Bottom of the lowest band, from local energies, in a tetragonal lattice with space group P4/m

A particle in the infinite continuum has H = −∇² + V, where

V = C₁ − 0.5 C₂
C₁ = cos x cos z + cos y cos z
C₂ = cos(2x + y) + cos(x − 2y)

The coordinates are the phases bᵢ·r of the cell's reciprocal basis, so ∇² = ∂x² + ∂y² + 0.75∂z², with energies in units of ħ²b₁²/2m. Reciprocal vectors G = (h, j, l) have integer entries, and |G|² = h² + j² + 0.75l². Bound the least energy E₀, which is measured from V's mean.

Bounds are rounded outwards (lower ones down, upper ones up). Percentages come from the printed numbers.

Term by term, V ≥ v = −(1×2 + 0.5×2) = −3. To improve on E₀ ≥ −3, write H = (∇ + ∇S)†·(∇ + ∇S) + ε, with S real and periodic. Here ε = V + ∇²S − |∇S|² is the local energy of exp(−S). The first term is nonnegative and annihilates exp(−S), so min ε ≤ E₀ ≤ max ε (Barta).

Build S from C₁ and C₂. Each symmetrized wave C below has −∇²C = tC, so its coefficient in ∇Cᵢ·∇Cⱼ is that in CᵢCⱼ times (tᵢ + tⱼ − t)/2.

wave | t | size at most
C₁ | 1.75 | 2
C₂ | 5 | 2
C₃ = cos x cos y | 2 | 1
C₄ = cos x cos y cos z | 2.75 | 1
C₅ = cos 2z | 3 | 1
C₆ = cos 2x + cos 2y | 4 | 2
C₇ = cos 2x cos z + cos 2y cos z | 4.75 | 2
C₈ = cos x cos y cos 2z | 5 | 1
C₉ = cos 2x cos 2z + cos 2y cos 2z | 7 | 2
C₁₀ = cos 2x cos 2y cos z | 8.75 | 1
C₁₁ = cos(3x − y) + cos(x + 3y) | 10 | 2
C₁₂ = cos(3x + y) cos z + cos(x − 3y) cos z | 10.75 | 2
C₁₃ = cos(4x + 2y) + cos(2x − 4y) | 20 | 2

C₁² = 1/2 + C₃ + (1/2) C₅ + (1/4) C₆ + C₈ + (1/4) C₉, so |∇C₁|² = 7/8 + (3/4) C₃ + (1/8) C₅ − (1/16) C₆ − (3/4) C₈ − (7/16) C₉
C₁C₂ = C₄ + (1/2) C₇ + C₁₀ + (1/2) C₁₂, so ∇C₁·∇C₂ = 2 C₄ + (1/2) C₇ − C₁₀ − C₁₂
C₂² = 1 + C₁₁ + (1/2) C₁₃, so |∇C₂|² = 5 − (5/2) C₁₃

For S = s₁C₁ + s₂C₂, ε has mean −0.875 s₁² − 5 s₂², and its terms include C₁ times 1 − 1.75 s₁ and C₂ times −0.5 − 5 s₂.

The coefficients 4/7 and −0.1 would make ∇²S cancel V. Tuned for a term-by-term estimate, S = 0.33 C₁ − 0.1 C₂ gives
ε = −0.1452875 + 0.4225 C₁ − 0.081675 C₃ + 0.132 C₄ − 0.0136125 C₅ + 0.00680625 C₆ + 0.033 C₇ + 0.081675 C₈ + 0.04764375 C₉ − 0.066 C₁₀ − 0.066 C₁₂ + 0.025 C₁₃.
The waves add up to at most 1.5769 in size, so E₀ ≥ −1.723.

Tuned for the true minimum, S = 0.48 C₁ − 0.095 C₂ gives
ε = −0.246725 + 0.16 C₁ − 0.025 C₂ − 0.1728 C₃ + 0.1824 C₄ − 0.0288 C₅ + 0.0144 C₆ + 0.0456 C₇ + 0.1728 C₈ + 0.1008 C₉ − 0.0912 C₁₀ − 0.0912 C₁₂ + 0.0225625 C₁₃.
At (0, 0, π/2), ε ≈ −0.741, and subdivision proves −0.779 ≤ ε ≤ 0.38 everywhere.

Since min ε is concave in S, it can be maximized numerically, and then proved by subdivision. The listed waves join S in order of their terms' sizes in the last ε above. The shortfall is measured from the upper end of −0.3693 ≤ E₀ ≤ −0.3692, which Ritz's method and a Schur complement give in 505 fully symmetric functions (the ground state is positive, so it has that symmetry).

waves in S | rounded coefficients of C₁, C₂ | E₀ ≥ | relative shortfall | time
C₁ and C₂ | 0.47, −0.094 | −0.779 | 111% | 61 ms
+ C₄, C₉ | 0.54, −0.088 | −0.674 | 83% | 0.2 s
+ C₃, C₈, C₁₂ | 0.54, −0.087 | −0.565 | 53% | 0.6 s
+ C₅, C₆, C₇, C₁₀, C₁₁, C₁₃ | 0.54, −0.088 | −0.495 | 34% | 4.3 s
+ 13 more from the previous row's ε | 0.56, −0.086 | −0.431 | 17% | 1.3 s

Add one wave to C₁ and C₂ and optimize again, for six of the eleven others. C₃ with a rounded coefficient of −0.086 gives E₀ ≥ −0.727 (removing 13% of the shortfall), C₈ with 0.026 gives −0.752 (6.6%), C₉ with 0.026 gives −0.675 (25%) and C₁₂ with −0.011 gives −0.711 (17%). C₄ and C₇ each remove little or nothing.

Second-order perturbation theory gives −1²×(1/2)/1.75 − 0.5²×1/5 ≈ −0.3357, which is provably too high, by about 9.1% of |E₀|.